The mixture A₅B₂C in a three-dimensional trap, with Gaussian forces

Five bosons A of mass 1, two bosons B of mass 6 and one particle C of mass 1 move in ℝ³, each with p²/2m + ½mx² (ħ = ω = 1). A pair at distance r has V = 0.4 exp(−r²/4) for AA, V = −0.6 exp(−r²/4) for AB, V = 0.8 exp(−r²/4) for AC, V = 0.2 exp(−r²/4) for BB and V = −0.8 exp(−r²/4) for BC. E is the ground-state energy.

Bounds, including those on the pairs' levels, are rounded outwards (lower ones down, upper ones up). The gap and percentages come from the printed numbers.

The total mass is 5 + 12 + 1 = 18. Post's identity makes H − 3/2 a sum of pair terms ½wp² + ½kr² + V, with k = mm′/18 and w = (m + m′)²/(18mm′). Bazley's projection certifies their levels.
pair | number | k | w | √(wk) | first order | level ≥
AA | 10 | 1/18 | 2/9 | 0.1111 | 0.1667 + 0.2177 | 0.3404
AB | 10 | 1/3 | 49/108 | 0.38889 | 0.5833 − 0.4087 | 0.1595
AC | 5 | 1/18 | 2/9 | 0.1111 | 0.1667 + 0.4355 | 0.4356
BB | 1 | 2 | 2/9 | 0.66667 | 1.0000 + 0.1774 | 1.1771
BC | 2 | 1/3 | 49/108 | 0.38889 | 0.5833 − 0.5450 | 0.0125
So E ≥ 1.5 + 10 × 0.3404 + 10 × 0.1595 + 5 × 0.4356 + 1.1771 + 2 × 0.0125 = 9.8791.

The internal kinetic energy of A₅ and B₂ can be reshared, since any normalized mix of pᵢ − P/N, pⱼ − P′/N′ and two species' relative momentum is conjugate to r, with P and P′ their total momenta. A share s from N bosons of total mass M gives like pairs w = 4s/M, and n unlike pairs √w = Σ√(s(N − 1)²/Mn) + √((M + M′)²/18MM′n). A gives 0.063 (was 5/18) to AA, 0.918 (was 2/3) to AB and 0.019 (was 1/18) to AC; B gives 0.361 (was 5/18) to AB, 0.556 (was 2/3) to BB and 0.083 (was 1/18) to BC (0.63 s to optimize).
pair | w, rounded down | √(wk) | first order | level ≥
AA | 0.063 × 4/5 ≥ 0.050400 | 0.05292 | 0.0794 + 0.2903 | 0.2939
AB | [√(0.918 × 8/25) + √(0.361 × 1/120) + √(289/10800)]² ≥ 0.57824 | 0.4390 | 0.6585 − 0.3915 | 0.2519
AC | [√(0.019 × 16/25) + √(2/25)]² ≥ 0.15453 | 0.09266 | 0.1390 + 0.4743 | 0.4187
BB | 0.556 × 1/3 ≥ 0.18533 | 0.6088 | 0.9132 + 0.1792 | 1.0921
BC | [√(0.083 × 1/24) + √(169/432)]² ≥ 0.46822 | 0.39506 | 0.5926 − 0.5420 | 0.0247
Now E ≥ 1.5 + 10 × 0.2939 + 10 × 0.2519 + 5 × 0.4187 + 1.0921 + 2 × 0.0247 = 10.1930.

From above take exp(−½Σar²), with a = 0.024 for AA, 0.4 for AB, −0.0075 for AC, 2 for BB and 0.42 for BC. A pair has ⟨r²⟩ = (3/2)R and ⟨exp(−r²/4)⟩ = (1 + R/4)^(−3/2), where R is its resistance in a network of conductances a. Modes within A have stiffness 5 × 0.024 + 2 × 0.4 − 1 × 0.0075 = 0.9125 and within B have stiffness 5 × 0.4 + 2 × 2 + 1 × 0.42 = 6.42. Energies are rounded up.
pair | R | (3/4)a(1/m + 1/m′) | (3/4)kR | ⟨V⟩ | all such pairs
AA | 2/0.9125 ≈ 2.192 | 0.0360 | 0.0914 | 0.2077 | 3.3510
AB | (4/5)/0.9125 + (1/2)/6.42 + 1/3.961 ≈ 1.207 | 0.3500 | 0.3018 | −0.4039 | 2.4790
AC | (4/5)/0.9125 + 1/0.6567 ≈ 2.399 | −0.0112 | 0.1000 | 0.3954 | 2.4210
BB | 2/6.42 ≈ 0.3115 | 0.5000 | 0.4673 | 0.1788 | 1.1461
BC | (1/2)/6.42 + 1/0.80215 ≈ 1.3245 | 0.3675 | 0.3312 | −0.5209 | 0.3556
With the centre of mass, E ≤ 11.2527.

So 10.1930 ≤ E ≤ 11.2527. The gap 1.0597 is 11% of the trial state's Σ|⟨V⟩| = 9.31, and resharing closed 23% of Post's. Gaussians of the unrounded widths overshoot the reshared levels by totals of 0.2245 for AA, 0.0528 for AB, 0.6250 for AC, 0.0002 for BB and 0.1014 for BC, leaving 0.0558 for the trial state's extra kinetic energy and rounding. Attraction wins, as E is below the free 12.

Changing only AB gives:
V for AB | A's share to AB | Post | reshared | upper
0.6 exp(−r²/4) | 0.803 | 18.011 | 18.064 | 18.833
−0.3 exp(−r²/4) | 0.902 | 12.033 | 12.265 | 13.246
−1.2 exp(−r²/4) | 0.94 | 5.402 | 5.894 | 7.092